Freezing one spin at a time: a lower bound for a 15-site piece of the square lattice in the Hubbard model

The sites, with one orbital each, lie on a square grid:

 1   2       3
 4   5   6   7   8   9
        10  11  12  13
                14  15

The 19 nearest-neighbour bonds are 1–2, 4–5–6–7–8–9, 10–11–12–13, 14–15, 1–4, 2–5, 3–7, 6–10, 7–11, 8–12, 9–13, 12–14 and 13–15. The Hamiltonian is H = −t Σ hᵢⱼ + U Σ nᵢ↑nᵢ↓, where hᵢⱼ = Σσ (c†ᵢσ cⱼσ + h.c.) hops along a bond. Here t = 1 and U = 2, so energies are in units of t.

We bound E₀, the lowest energy of this finite lattice model with 10 electrons, from below using only 15×15 matrices.

Bounds are rounded outwards (lower ones down, upper ones up), unless marked “about”. Gaps and percentages come from the printed numbers.

The one-electron levels are ±2.8665, ±2.2493, ±1.8523, ±1.1312, ±0.7386, ±0.6478, ±0.2188 and 0, so 10 free electrons close a shell below a gap of 0.0908. Minimizing the one-body part and the interaction separately gives about −17.68. From above, the best determinant found, with Sᶻ = 1, gives −14.418 and a matrix-product state of bond dimension 200 gives E₀ ≤ −14.990, a correlation energy of 0.572.

Every multiplet has a state with five electrons of each spin. Write H = H↑ + H↓, where H↑ has the up spins' one-body terms and half of the interaction. The down electrons don't move in H↑ (a Falicov–Kimball model), so its minimum is found by freezing them on five sites, raising those by 1, and filling the lowest five levels. H↓ has the same minimum. There are 3,003 patterns, in 2,288 symmetry classes, and all were bounded in interval arithmetic in 0.1 s. These are the lowest eight and the highest two. A bond is cut if just one of its ends holds a frozen electron.

frozen on | equivalent patterns | bonds cut | moving electrons there | energy ≥
{2, 3, 4, 10, 14} | 1 | 9 | 0.71 | −7.9225
{2, 3, 10, 14, 15} | 2 | 7 | 0.65 | −7.9100
{1, 2, 3, 10, 14} | 2 | 7 | 0.66 | −7.8995
{2, 3, 4, 14, 15} | 1 | 7 | 0.71 | −7.8939
{2, 3, 4, 10, 13} | 1 | 10 | 0.73 | −7.8932
{2, 3, 4, 10, 15} | 1 | 9 | 0.73 | −7.8913
{2, 3, 4, 9, 14} | 1 | 9 | 0.70 | −7.8883
{2, 3, 9, 14, 15} | 2 | 7 | 0.64 | −7.8829
{6, 7, 8, 9, 12} | 1 | 8 | 1.23 | −7.2276
{6, 7, 8, 9, 11} | 1 | 7 | 1.23 | −7.2235

With {2, 3, 4, 10, 14} frozen, the filled levels are −2.776, −2.019, −1.540, −0.903 and −0.684, and the next is −0.220. Before rounding, the filled levels add up to the table's first energy, so E₀ ≥ 2×(−7.9225) = −15.8450. That closes 68% of the distance from −17.68 to the upper bound and leaves 149% of the correlation energy.

Nothing yet makes the frozen and the moving electrons share one density, as the two spins do at Sᶻ = 0 in any multiplet. Adding Σ wᵢ(nᵢ↑ − nᵢ↓) to H↑ and subtracting it from H↓ leaves H unchanged, and keeps the halves mirror images. A moving electron now pays wᵢ and a frozen one −wᵢ. The table gives mean densities per spin and site for the pattern above, each rounded on its own, and tuned values of w, with w₁ = 0.

equivalent sites | frozen | moving | trial state | w
1 | 0 | 0.46 | 0.30 | 0
2, 4 | 1 | 0.18 | 0.25 | −0.06
3 | 1 | 0.04 | 0.33 | −0.14
5 | 0 | 0.41 | 0.32 | 0.04
6 | 0 | 0.49 | 0.37 | 0.07
7 | 0 | 0.38 | 0.38 | 0.14
8 | 0 | 0.44 | 0.38 | 0.04
9 | 0 | 0.44 | 0.37 | 0.05
10 | 1 | 0.14 | 0.34 | 0.05
11 | 0 | 0.45 | 0.35 | 0.04
12 | 0 | 0.43 | 0.34 | 0.05
13 | 0 | 0.38 | 0.31 | 0.01
14 | 1 | 0.16 | 0.34 | −0.01
15 | 0 | 0.40 | 0.36 | 0.03

lowest patterns now | bonds cut | filled levels' sum ≥ | Σw over the pattern | energy ≥
{7, 8, 10, 11, 15} | 8 | −7.4139 | 0.3 | −7.7139
{1, 5, 6, 9, 13} | 9 | −7.5423 | 0.17 | −7.7123
{2, 3, 7, 8, 10} | 8 | −7.6821 | 0.03 | −7.7121
{2, 8, 10, 11, 15} | 10 | −7.6111 | 0.1 | −7.7111
{5, 6, 8, 11, 15} | 12 | −7.4903 | 0.22 | −7.7103
{2, 8, 9, 14, 15} | 7 | −7.6601 | 0.05 | −7.7101

So E₀ ≥ 2×(−7.7139) = −15.4278, and the gap shrinks by 49%, to 77% of the correlation energy. For other U and electron numbers N the same steps give:

U | N | a lowest pattern at w = 0 | bonds cut | E₀ ≥ | with tuned w | E₀ ≤ (determinant)
−4 | 10 | {5, 7, 9, 12, 15} | 15 | −29.476 | −29.229 | −26.800
0.5 | 10 | {2, 3, 4, 10, 14} | 9 | −17.126 | −16.936 | −16.793
4 | 10 | {2, 3, 10, 14, 15} | 7 | −14.868 | −14.216 | −11.768
8 | 10 | {1, 2, 3, 14, 15} | 5 | −14.042 | −13.208 | −9.257
16 | 10 | {1, 2, 3, 4, 5} | 2 | −13.550 | −12.639 | −8.837
2 | 4 | {3, 15} | 3 | −10.097 | −9.837 | −9.605
2 | 6 | {3, 9, 10} | 5 | −13.499 | −12.971 | −12.614
2 | 8 | {1, 2, 3, 10} | 5 | −15.057 | −14.674 | −13.990
2 | 12 | {1, 2, 3, 4, 13, 14} | 8 | −15.718 | −15.281 | −14.057
2 | 14 | {2, 3, 4, 8, 11, 13, 14} | 16 | −15.007 | −14.677 | −13.088
2 | 16 | {1, 5, 6, 7, 9, 10, 12, 15} | 16 | −13.007 | −12.677 | −11.088